Temple and Lehmann bounds for a Song–Lin-type potential for bottom–charm mesons in the p wave

In the continuum in three dimensions, H = −0.4∇² + V(r), in GeV and GeV⁻¹, for a reduced mass of 1.25, with V(r) = −0.6/√r + 0.5√r. Bound the lowest level E with ℓ = 1, using N-term polynomials in r times r² e^(−0.9r) or in r² times r² e^(−0.15r²) as reduced radial functions. Errors are relative to the kinetic energy.

Bounds are rounded outwards (lower ones down, upper ones up), and Temple's parameter ρ is rounded down. Errors and the gap come from the printed numbers.

Temple's bound, E ≥ ⟨H⟩ − σ²/(ρ − ⟨H⟩) with σ² = ⟨H²⟩ − ⟨H⟩², follows from (H − E)(H − ρ) ≥ 0. It needs a ρ above ⟨H⟩ and no higher than the rest of this sector's spectrum. Interval arithmetic shows V + 0.8/r² ≥ 1.2962 + 0.018514944/sinh²(0.21r) − 1.102083696 sech²(0.21r). That Pöschl–Teller potential, a constant plus 0.4[α²s(s − 1)/sinh²(αr) − α²b(b + 1) sech²(αr)] with α = 0.21, s = 1.64 and b = 7.42, adds 0.4[−α²(b − s − 2n)²] to that constant for n nodes. It therefore has its second level at 1.2962 + 0.4[−(0.21·3.78)²] ≈ 1.0442, so take ρ = 1.04. For reference, node counting gives 0.731725082 < E < 0.731725084, with a kinetic energy near 0.299. The tables give the N-term Ritz upper bound, that state's variance and Temple bound, and Lehmann's lower bound. Brackets give errors from the middle of the node count's interval.

For u = r² e^(−0.9r), Hu/u = 1.44/r − 0.6/√r − 0.324 + 0.5√r. ⟨1/r⟩ = 9/20 = 0.45, ⟨1/√r⟩ = 21√5 √π/128 ≈ 0.65023338 and ⟨√r⟩ = 105√5 √π/256 ≈ 1.6255835, so ⟨H⟩ ≈ 0.746652. The square is 2.0736/r² − 1.728/r^(3/2) − 0.57312/r + 1.8288/√r − 0.495024 − 0.324√r + 0.25r, so ⟨H²⟩ ≈ 0.559872 − 0.577853 − 0.257904 + 1.189147 − 0.495024 − 0.526689 + 0.694444 ≈ 0.58599 and σ² ≈ 0.02850. Temple subtracts 0.02850/0.2933 ≈ 0.09717.
With u normalized and ru added, the matrices of 1, H and H² are S ≈ [[1, 2.77778], [2.77778, 9.25926]], H ≈ [[0.746652, 2.04818], [2.04818, 7.38807]] and G ≈ [[0.585993, 1.48932], [1.48932, 6.09629]]. From the unrounded entries, Ritz's equation is λ² − 1.89393λ + 0.856184 ≈ 0. Lehmann's bound, the best Temple bound in the span, is the root below ρ of det(G − ρH − λ(H − ρS)), here λ² − 3.75222λ + 2.19759 ≈ 0.
N | Ritz | its σ² | its Temple bound | Lehmann
1 | 0.747 (5.1%) | 0.0285 | 0.649 (28%) | 0.649 (28%)
2 | 0.7456 (4.6%) | 0.0211 | 0.673 (20%) | 0.7262 (1.8%)
3 | 0.7333 (0.53%) | 0.00139 | 0.7287 (1.0%) | 0.73102 (0.24%)
4 | 0.73188 (0.052%) | 0.000743 | 0.7294 (0.78%) | 0.73111 (0.21%)
6 | 0.731746 (0.0070%) | 0.0000460 | 0.73159 (0.045%) | 0.731669 (0.019%)
8 | 0.731725973 (0.00030%) | 9.55×10⁻⁶ | 0.731694 (0.010%) | 0.731714 (0.0037%)
At N = 8 (70 ms), the Ritz state's innermost 1% of probability carries 85% of σ², and its outermost 1% carries 3%. The node count's ρ = 1.06 would take Lehmann's bound to 0.7317184 (0.0022%).

For u = r² e^(−0.15r²), Hu/u = −0.6/√r + 0.6 + 0.5√r − 0.036r². ⟨1/√r⟩ ≈ 0.6307761, ⟨√r⟩ ≈ 1.634807 and ⟨r²⟩ = 25/3 ≈ 8.333333, so ⟨H⟩ ≈ 0.738938. The square is 0.36/r − 0.72/√r − 0.24 + 0.6√r + 0.25r + 0.0432r^(3/2) − 0.0432r² − 0.036r^(5/2) + 0.001296r⁴, so ⟨H²⟩ ≈ 0.14832929 − 0.45415877 − 0.24000000 + 0.98088444 + 0.68670969 + 0.20437145 − 0.36000000 − 0.53948644 + 0.12600000 ≈ 0.5526497 and σ² ≈ 0.006620. Temple subtracts 0.006620/0.3011 ≈ 0.02199.
Adding r²u gives S ≈ [[1, 8.33333], [8.33333, 97.2222]], H ≈ [[0.738938, 6.15437], [6.15437, 82.0772]] and G ≈ [[0.55265, 4.6], [4.6, 73.0103]]. From the unrounded entries, Ritz's equation is λ² − 1.848436λ + 0.8198502 ≈ 0. Lehmann's is λ² − 2.09991λ + 0.991511 ≈ 0.
N | Ritz | its σ² | its Temple bound | Lehmann
1 | 0.73894 (2.4%) | 0.00662 | 0.716 (5.3%) | 0.716 (5.3%)
2 | 0.73894 (2.4%) | 0.00662 | 0.716 (5.3%) | 0.716 (5.3%)
3 | 0.73285 (0.38%) | 0.00223 | 0.7255 (2.1%) | 0.7271 (1.5%)
4 | 0.73259 (0.29%) | 0.00185 | 0.7265 (1.7%) | 0.7272 (1.5%)
6 | 0.73196 (0.079%) | 0.000813 | 0.7293 (0.81%) | 0.7296 (0.71%)
8 | 0.731818 (0.031%) | 0.000447 | 0.7303 (0.48%) | 0.7305 (0.41%)
At N = 8 (0.1 s), the Ritz state's innermost 1% of probability carries 62% of σ², and its outermost 1% carries 5%.

With ρ = 1.04, the tables give at best 0.731714 ≤ E ≤ 0.731725973, a gap of 0.0040%.